Order of two Bloch levels at X in a face-centred cubic lattice with space group F23

A particle in the infinite continuum has H = −∇² + V, with

V = −3 C₁ + 4 C₂ − 0.5 C₃
C₁ = cos x cos y cos z
C₂ = sin x sin y sin z
C₃ = cos(4x + 2y) + cos(4x − 2y) + cyclic

Lengths are in units of a/2π and energies of (2πħ/a)²/2m, for a cube of side a. Reciprocal vectors G = (h, j, l) have integer entries that are all even or all odd, and |G|² = h² + j² + l².

At Bloch vector k = (1, 0, 0), sector A is odd under (x, y, z) → (−x, −y, z) and (−x, y, −z). Sector B is even under (−x, −y, z) and (−x, y, −z). Bound their lowest levels, E_A and E_B, and Δ = E_B − E_A. “+ cyclic” adds the two images, under x → y → z → x, of all the terms before it in its sum.

Bounds are rounded outwards (lower ones down, upper ones up). Percentages and bounds on Δ come from the printed numbers.

Term by term V ≥ −(3×1 + 4×1 + 0.5×6) = −10, and subdividing the cell proves V ≥ v = −6.01.

Sector A has symmetrized waves of kinetic energy 1, 2, 5, …, of which 21 are needed.

function | kinetic energy t | mean square
f₁ = sin x | 1 | 1/2
f₂ = sin y sin z | 2 | 1/4
f₃ = sin x cos 2y | 5 | 1/4
f₄ = sin x cos 2z | 5 | 1/4
f₅ = cos 2x sin y sin z | 6 | 1/8
f₆ = sin 2x cos y cos z | 6 | 1/8
f₇ = cos x sin 2y sin 2z | 9 | 1/8
f₈ = sin x cos 2y cos 2z | 9 | 1/8
f₉ = sin 3y sin z | 10 | 1/4
f₁₀ = sin 3x cos 2y | 13 | 1/4
f₁₁ = cos 2x sin y sin 3z | 14 | 1/8
f₁₂ = sin x cos 4z | 17 | 1/4
f₁₃ = cos 4x sin y sin z | 18 | 1/8
f₁₄ = sin 3y sin 3z | 18 | 1/4
f₁₅ = sin x cos 4y cos 2z | 21 | 1/8
f₁₆ = sin 3x cos 4z | 25 | 1/4
f₁₇ = cos 4x sin 3y sin z | 26 | 1/8
f₁₈ = sin 5y sin z | 26 | 1/4
f₁₉ = sin 5x cos 2y | 29 | 1/4
f₂₀ = cos 2x sin y sin 5z | 30 | 1/8
f₂₁ = sin 5y sin 3z | 34 | 1/4

C₁f₁ = (1/2) f₆
C₂f₁ = (1/2) f₂ − (1/2) f₅
C₃f₁ = −f₁₀ − f₁₂ + 2 f₁₅ + f₁₆ + f₁₉
Vf₁ = 2 f₂ − 2 f₅ − 1.5 f₆ + 0.5 f₁₀ + 0.5 f₁₂ − f₁₅ − 0.5 f₁₆ − 0.5 f₁₉
C₁f₂ = (1/4) f₇
C₂f₂ = (1/4) f₁ − (1/4) f₃ − (1/4) f₄ + (1/4) f₈
C₃f₂ = (1/2) f₉ − f₁₁ − f₁₃ − (1/2) f₁₄ + f₁₇ − (1/2) f₁₈ + f₂₀ + (1/2) f₂₁
Vf₂ = f₁ − f₃ − f₄ − 0.75 f₇ + f₈ − 0.25 f₉ + 0.5 f₁₁ + 0.5 f₁₃ + 0.25 f₁₄ − 0.5 f₁₇ + 0.25 f₁₈ − 0.5 f₂₀ − 0.25 f₂₁

So f₁ has energy θ = 1, and squared couplings (after normalization) w₂ = 2²/2 = 2, w₅ = 2²/4 = 1, w₆ = 1.5²/4 = 0.5625, w₁₀ = 0.5²/2 = 0.125, w₁₂ = 0.5²/2 = 0.125, w₁₅ = 1²/4 = 0.25, w₁₆ = 0.5²/2 = 0.125 and w₁₉ = 0.5²/2 = 0.125. Orthogonal to f₁ and f₂, H ≥ t + v ≥ 5 − 6.01 = −1.01. So E = −1.81 is a lower bound if the Schur complement of H − E on f₁ and f₂ is nonnegative. Each other function lowers that by at most the product of its couplings over t + v − E, which leaves 1/2 × [[a, b], [b, c]], with
a = 2.81 − 1.5625/1.8 − 0.125/8.8 − 0.125/12.8 − 0.25/16.8 − 0.125/20.8 − 0.125/24.8 ≥ 1.892
c = 1.905 − 1/0.8 − 0.390625/4.8 − 0.03125/5.8 − 0.0625/9.8 − 0.09375/13.8 − 0.09375/21.8 − 0.0625/25.8 − 0.03125/29.8 ≥ 0.547
b = 1
As a > 0 and ac ≥ b², E_A ≥ −1.81. From above, f₁ + u f₂ has energy (1 + 2 u + u²)/(1 + 0.5 u²), and u = −1 gives E_A ≤ 0.00.

Sector B starts at t = 1, 2, 5, …, of which 21 are needed.

function | t | mean square
g₁ = cos x | 1 | 1/2
g₂ = cos y cos z | 2 | 1/4
g₃ = cos x cos 2y | 5 | 1/4
g₄ = cos x cos 2z | 5 | 1/4
g₅ = cos 2x cos y cos z | 6 | 1/8
g₆ = sin 2x sin y sin z | 6 | 1/8
g₇ = cos x cos 2y cos 2z | 9 | 1/8
g₈ = sin x sin 2y sin 2z | 9 | 1/8
g₉ = cos 3y cos z | 10 | 1/4
g₁₀ = cos 3x cos 2y | 13 | 1/4
g₁₁ = cos 2x cos y cos 3z | 14 | 1/8
g₁₂ = cos x cos 4z | 17 | 1/4
g₁₃ = cos 4x cos y cos z | 18 | 1/8
g₁₄ = cos 3y cos 3z | 18 | 1/4
g₁₅ = cos x cos 4y cos 2z | 21 | 1/8
g₁₆ = cos 3x cos 4z | 25 | 1/4
g₁₇ = cos 4x cos 3y cos z | 26 | 1/8
g₁₈ = cos 5y cos z | 26 | 1/4
g₁₉ = cos 5x cos 2y | 29 | 1/4
g₂₀ = cos 2x cos y cos 5z | 30 | 1/8
g₂₁ = cos 5y cos 3z | 34 | 1/4

C₁g₁ = (1/2) g₂ + (1/2) g₅
C₂g₁ = (1/2) g₆
C₃g₁ = g₁₀ + g₁₂ + 2 g₁₅ + g₁₆ + g₁₉
Vg₁ = −1.5 g₂ − 1.5 g₅ + 2 g₆ − 0.5 g₁₀ − 0.5 g₁₂ − g₁₅ − 0.5 g₁₆ − 0.5 g₁₉
C₁g₂ = (1/4) g₁ + (1/4) g₃ + (1/4) g₄ + (1/4) g₇
C₂g₂ = (1/4) g₈
C₃g₂ = (1/2) g₉ + g₁₁ + g₁₃ + (1/2) g₁₄ + g₁₇ + (1/2) g₁₈ + g₂₀ + (1/2) g₂₁
Vg₂ = −0.75 g₁ − 0.75 g₃ − 0.75 g₄ − 0.75 g₇ + g₈ − 0.25 g₉ − 0.5 g₁₁ − 0.5 g₁₃ − 0.25 g₁₄ − 0.5 g₁₇ − 0.25 g₁₈ − 0.5 g₂₀ − 0.25 g₂₁

Here θ = 1, and w₂ = 1.5²/2 = 1.125, w₅ = 1.5²/4 = 0.5625, w₆ = 2²/4 = 1, w₁₀ = 0.5²/2 = 0.125, w₁₂ = 0.5²/2 = 0.125, w₁₅ = 1²/4 = 0.25, w₁₆ = 0.5²/2 = 0.125 and w₁₉ = 0.5²/2 = 0.125. Keeping g₁ and g₂, with E = −1.48 below 5 − 6.01:
a = 2.48 − 1.5625/1.47 − 0.125/8.47 − 0.125/12.47 − 0.25/16.47 − 0.125/20.47 − 0.125/24.47 ≥ 1.365
c = 1.74 − 0.5625/0.47 − 0.390625/4.47 − 0.03125/5.47 − 0.0625/9.47 − 0.09375/13.47 − 0.09375/21.47 − 0.0625/25.47 − 0.03125/29.47 ≥ 0.428
b = −0.75
As a > 0 and ac ≥ b², E_B ≥ −1.48. From above, g₁ + u g₂ has energy (1 − 1.5 u + u²)/(1 + 0.5 u²), and u = 0.9 gives E_B ≤ 0.33.

So far −1.48 ≤ Δ ≤ 2.14, which leaves the order open. Now let P project on a sector's n functions of least kinetic energy, listed above or not. Ritz's upper bound ignores the rest. Schur's lower bound keeps the couplings to them, but lowers V to −6.01 among them. Aronszajn's lowers W = V + 6.01 ≥ 0 to WP(PWP)⁻¹PW, and also bounds the second level, which Temple's inequality needs.

sector | n | Ritz (upper) | Schur | Aronszajn | Temple | (upper − best lower)/splitting | time
A | 1 | 1.00 | −4.41 | −4.08 | no bound | 1472% | 4 ms
A | 4 | −0.13 | −1.24 | −1.07 | −38.70 | 272% | 4 ms
A | 9 | −0.339 | −0.383 | −0.382 | −0.593 | 12% | 5 ms
A | 21 | −0.348 | −0.377 | −0.376 | −0.545 | 8.1% | 7 ms
A | 49 | −0.3687 | −0.3704 | −0.3703 | −0.3865 | 0.46% | 12 ms
A | 113 | −0.3700587 | −0.3700681 | −0.3700681 | −0.3702752 | 0.0027% | 43 ms
A | 214 | −0.37006700 | −0.37006736 | −0.37006736 | −0.37007877 | 0.00010% | 0.1 s
B | 1 | 1.00 | −4.25 | −4.05 | no bound | 1463% | 3 ms
B | 4 | 0.26 | −1.02 | −0.86 | no bound | 324% | 4 ms
B | 9 | 0.041 | −0.059 | −0.053 | −0.506 | 27% | 4 ms
B | 21 | 0.003 | −0.033 | −0.032 | −0.305 | 10% | 6 ms
B | 49 | −0.0235 | −0.0252 | −0.0251 | −0.0477 | 0.46% | 13 ms
B | 113 | −0.024877 | −0.024897 | −0.024897 | −0.025430 | 0.0058% | 41 ms
B | 214 | −0.02489473 | −0.02489519 | −0.02489519 | −0.02491427 | 0.00013% | 0.1 s

Hence 0.34517181 ≤ Δ ≤ 0.34517263, and A is lower. Among all the levels at this k (uncertified), E_A is band 1 and E_B is band 2.

First-order perturbation theory gives Δ = 0, missing the splitting. Second order gives 1 − 2/1 − 1.5625/5 − 0.125/12 − 0.125/16 − 0.25/20 − 0.125/24 − 0.125/28 ≈ −1.353 for A, which is provably too low, by about 285% of |Δ|. For B it gives 1 − 1.125/1 − 1.5625/5 − 0.125/12 − 0.125/16 − 0.25/20 − 0.125/24 − 0.125/28 ≈ −0.478, which is provably too low, by about 131% of |Δ|.

Against E_B ≈ −0.0249, at n = 9 the Ritz value, 0.0404, is 0.0653 too high and the Schur bound, −0.0586, is 0.0337 too low. The omitted part of the state has mean kinetic energy 16 and mean potential −1.8 (uncertified), where the bound assumes −6.01. Giving every omitted function the least of their kinetic energies, 10, makes the Schur bound −0.2077, which multiplies its error by 5.4. Using the floor −10 instead makes the Schur bound −0.4662, which multiplies its error by 13.